Bounds on the lowest ²Σ⁺ and ⁴Σ⁺ levels of Li₂He⁵⁺ (line with spacings R and 3R/2, R = 1 bohr)

Three electrons move in the continuum around fixed nuclei: Li(1), He and Li(2) lie on a line in that order, with spacings R and 3R/2, where R = 1. In atomic units Ĥ = h₁ + h₂ + h₃ + 1/r₁₂ + 1/r₁₃ + 1/r₂₃, with h = −∇²/2 − 3/r_Li(1) − 2/r_He − 3/r_Li(2). Energies omit the nuclear repulsion, 6/1 + 6/1.5 + 9/2.5 = 13.6. The point group is C∞v, of whose rotations about the z axis only multiples of 45° are used to sort the states. In each of the sectors ²Σ⁺ (totally symmetric) and ⁴Σ⁺, the levels are E₀ ≤ E₁ ≤ …, with each multiplet counted once. Enclose E₀.

Bounds are rounded outwards (lower ones and ρ down, upper ones up). Percentage gaps come from the printed numbers.

The simplest bound unites the centres. With the hydrogen-like g_A = −∇²/2 − 8/r_A, h = (3/8)g_Li(1) + (1/4)g_He + (3/8)g_Li(2), so dropping the repulsion and filling each g's shells gives at least −72 for doublets (1s² 2s) and −48 for quartets (1s 2s 2p). The states of h below −2.06 are counted by the eigenvalues above 1 of its Birman–Schwinger kernel. Expanding that in 1518 Sturmians, with a bound on the rest, shows that eigenvalue number 18 is at most 0.959, so there are only 17: 7×σ + 4×π + δ. Gaussian orbitals |i⟩ approximate those, and 5×σ + 3×π + δ more allow for correlation. Bounds on their residuals prove h ≥ Σ eᵢ|i⟩⟨i| − 2.06(1 − P), where P projects on all 30. These are the main ones used below, with their radius about the centre of charge, their mean inverse distance from each kind of centre (which shows where they sit) and their e:

orbital | √⟨r²⟩ | ⟨1/r_Li(1)⟩ | ⟨1/r_He⟩ | ⟨1/r_Li(2)⟩ | e
1σ | 1.12 | 2.57 | 1.40 | 0.48 | −7.990
2σ | 1.34 | 0.55 | 0.76 | 2.77 | −7.115
3σ | 1.01 | 1.40 | 1.94 | 0.90 | −5.822
1π | 1.38 | 0.81 | 0.93 | 0.58 | −4.020
4σ | 1.8 | 0.72 | 0.86 | 0.62 | −3.371
5σ | 1.9 | 0.67 | 0.75 | 0.82 | −2.998
6σ | 2.2 | 0.72 | 0.57 | 0.69 | −2.815
1δ | 2.0 | 0.51 | 0.59 | 0.47 | −2.518

Without repulsion a configuration has its bare energy, the sum of its e. Bazley's projection restores part of the repulsion: by Cauchy–Schwarz, 1/r₁₂ is at least the operator that is (Q r₁₂ Q)⁻¹ on a set Q of orbital pairs and 0 elsewhere. One use of it is to split Ĥ into pairs, as half the sum of hᵢ + hⱼ + 2/rᵢⱼ. Each term is then above −14.166 (³Σ⁺) as a triplet and −14.194 (¹Σ⁺) as a singlet. That gives (3/4)(−14.166 − 14.194) ≥ −21.270 for doublets, which have on average 3/2 pairs of each kind, and (3/2)(−14.166) ≥ −21.249 for quartets, whose three pairs are all triplets. With the three projected repulsions kept together, a state with an electron outside P is only known to lie above the other two electrons' bound plus that electron's −2.06. That is a ceiling on the bounds, at −14.759 − 2.06 = −16.819 for doublets and −14.627 − 2.06 = −16.687 for quartets. With all pairs in Q, the sectors with the lowest bounds are:

sector | lowest configuration | bare | configurations | E₀ ≥
²Σ⁺ | (1σ)² 2σ | −7.990 − 7.990 − 7.115 = −23.095 | 1306 | −20.680
²Π | (1σ)² 1π | −7.990 − 7.990 − 4.020 = −20.000 | 1743 | −17.459
²Δ | (1σ)² 1δ | −7.990 − 7.990 − 2.518 = −18.498 | 1082 | ceiling
⁴Σ⁺ | 1σ 2σ 3σ | −7.990 − 7.115 − 5.822 = −20.927 | 526 | −18.983
⁴Π | 1σ 2σ 1π | −7.990 − 7.115 − 4.020 = −19.125 | 805 | −17.380
⁴Δ | 1σ 2σ 1δ | −7.990 − 7.115 − 2.518 = −17.623 | 484 | ceiling

The next bare energies in ²Σ⁺ are 1σ (2σ)² at −22.220, (1σ)² 3σ at −21.802 and 1σ 2σ 3σ at −20.927. The next bare energies in ⁴Σ⁺ are 1σ 2σ 4σ at −18.476, 1σ 2σ 5σ at −18.103 and 1σ 2σ 6σ at −17.920. With Q limited to pairs of the lowest orbitals (25 s in all), the ceiling and the first two levels' bounds are:

orbitals | ²Σ⁺ ceiling | E₀ ≥ | E₁ ≥ | ⁴Σ⁺ ceiling | E₀ ≥ | E₁ ≥
2 | −16.905 | −20.940 | −20.668 | −16.715 | −20.478 | −18.027
3 | −16.881 | −20.844 | −19.969 | −16.696 | −19.127 | −18.008
5 | −16.877 | −20.839 | −19.969 | −16.696 | −19.127 | −18.008
8 | −16.865 | −20.815 | −19.953 | −16.694 | −19.103 | −17.633
11 | −16.857 | −20.787 | −19.914 | −16.691 | −19.048 | −16.966
17 | −16.855 | −20.784 | −19.912 | −16.691 | −19.046 | −16.962
23 | −16.840 | −20.751 | −19.885 | −16.688 | −19.018 | −16.937
30 | −16.819 | −20.680 | −19.797 | −16.687 | −18.983 | −16.915

For a normalized ψ of K symmetrized correlated Gaussians, λ = ⟨Ĥ⟩ is an upper bound and r = (Ĥ − λ)ψ is the residual. If λ < ρ ≤ E₁, then (Ĥ − E₀)(Ĥ − ρ) ≥ 0, which gives Temple's E₀ ≥ λ − ‖r‖²/(ρ − λ). Even with half its kinetic energy, h is certified to stay above −14.4. So with T the electrons' kinetic energy and any s > 0, Ĥ + c ≥ (T + s)/2 for c = 43.2 + s/2. Dividing the product by Ĥ + c discounts the residual's short wavelengths, and gives the weighted bound E₀ ≥ λ − μ(ρ + c)/(ρ − λ) for a certified μ ≥ 2⟨r|(T + s)⁻¹|r⟩. Both norms are rounded up far enough to cover the rounding of λ.

²Σ⁺ has ρ = −19.797, s = 10 and c = 48.2:

K | λ | ‖r‖² | μ | Temple's bound | weighted bound | seconds
4 | −20.123 | 54.9 | 0.656 | −188.6 | −77.278 | 0.2
8 | −20.379 | 41.4 | 0.294 | −91.6 | −34.727 | 0.4
16 | −20.491 | 29.4 | 0.128 | −62.9 | −25.730 | 0.9
32 | −20.547 | 17.7 | 0.0422 | −44.2 | −22.146 | 2.4
64 | −20.564 | 10.8 | 0.0151 | −34.7 | −21.124 | 8.4
128 | −20.570 | 6.19 | 0.00366 | −28.58 | −20.705 | 29
256 | −20.5719 | 2.94 | 0.000763 | −24.37 | −20.5999 | 130

In the last row ρ − λ = 0.7749, so the weighted bound subtracts 0.000763·28.403/0.7749 ≤ 0.0280.

⁴Σ⁺ has ρ = −16.915, s = 10 and c = 48.2:

K | λ | ‖r‖² | μ | Temple's bound | weighted bound | seconds
4 | −18.559 | 54.8 | 0.607 | −51.9 | −30.111 | 0.2
8 | −18.786 | 38.9 | 0.232 | −39.6 | −22.666 | 0.5
16 | −18.894 | 25.7 | 0.0967 | −31.9 | −20.423 | 1.2
32 | −18.935 | 15.6 | 0.0327 | −26.66 | −19.442 | 3.3
64 | −18.949 | 9.48 | 0.00891 | −23.61 | −19.087 | 9.7
128 | −18.9531 | 4.69 | 0.00187 | −21.26 | −18.9819 | 37
256 | −18.95382 | 2.00 | 0.000378 | −19.935 | −18.95963 | 140

In the last row ρ − λ = 2.03882, so the weighted bound subtracts 0.000378·31.285/2.03882 ≤ 0.00581.

Here are the lower bounds together. In brackets is each one's gap to the best upper bound, relative to the ionization energy (the ion's ground energy, from a separate trial function, less this level's upper bound: −14.729 + 20.571 = 5.842 for ²Σ⁺) and the mean electron repulsion (1.939 for ⁴Σ⁺).

method | ²Σ⁺ | ⁴Σ⁺
united centres | −72 (880%) | −48 (1498%)
bare | −23.095 (43%) | −20.927 (102%)
pairs | −21.270 (12%) | −21.249 (118%)
Bazley, 30 orbitals | −20.680 (1.9%) | −18.983 (1.5%)
Temple | −24.37 (65%) | −19.935 (51%)
weighted | −20.5999 (0.48%) | −18.95963 (0.30%)
E₀ ∈ | [−20.5999, −20.5719] | [−18.95963, −18.95382]

⁴Σ⁺ − ²Σ⁺ is in [1.61227, 1.64608], and the first row whose bound on ⁴Σ⁺ proves that order is "Bazley, 30 orbitals". Adding 13.6 for the centres puts ²Σ⁺ above −7.000, at least 4.722 above separated ground-state Li⁺ + Li²⁺ + He²⁺ (at most −(3 − 5/16)² − 9/2 ≤ −11.722, by a screened 1s² trial function). Adding 13.6 for the centres puts ⁴Σ⁺ above −5.360, at least 5.640 above separated ground-state Li²⁺ + Li²⁺ + He⁺ (−9/2 − 9/2 − 2 = −11). The lowest doublet is ²Σ⁺, as the same methods give ²Π ≥ −17.459 and at least −16.819 in every other sector. The lowest quartet is ⁴Σ⁺, as the same methods give ⁴Π ≥ −17.380 and at least −16.687 in every other sector. The last trial functions have these means, which are not bounds (Σ runs over the electrons or their pairs, and equivalent centres are averaged):

state | kinetic energy | r₁₂ | Σ1/rᵢⱼ | Σ1/r_Li(1) | Σ1/r_He | Σ1/r_Li(2)
²Σ⁺ | 11.423 | 1.81 | 2.378 | 5.175 | 3.553 | 3.914
⁴Σ⁺ | 12.900 | 1.84 | 1.939 | 4.462 | 3.983 | 4.147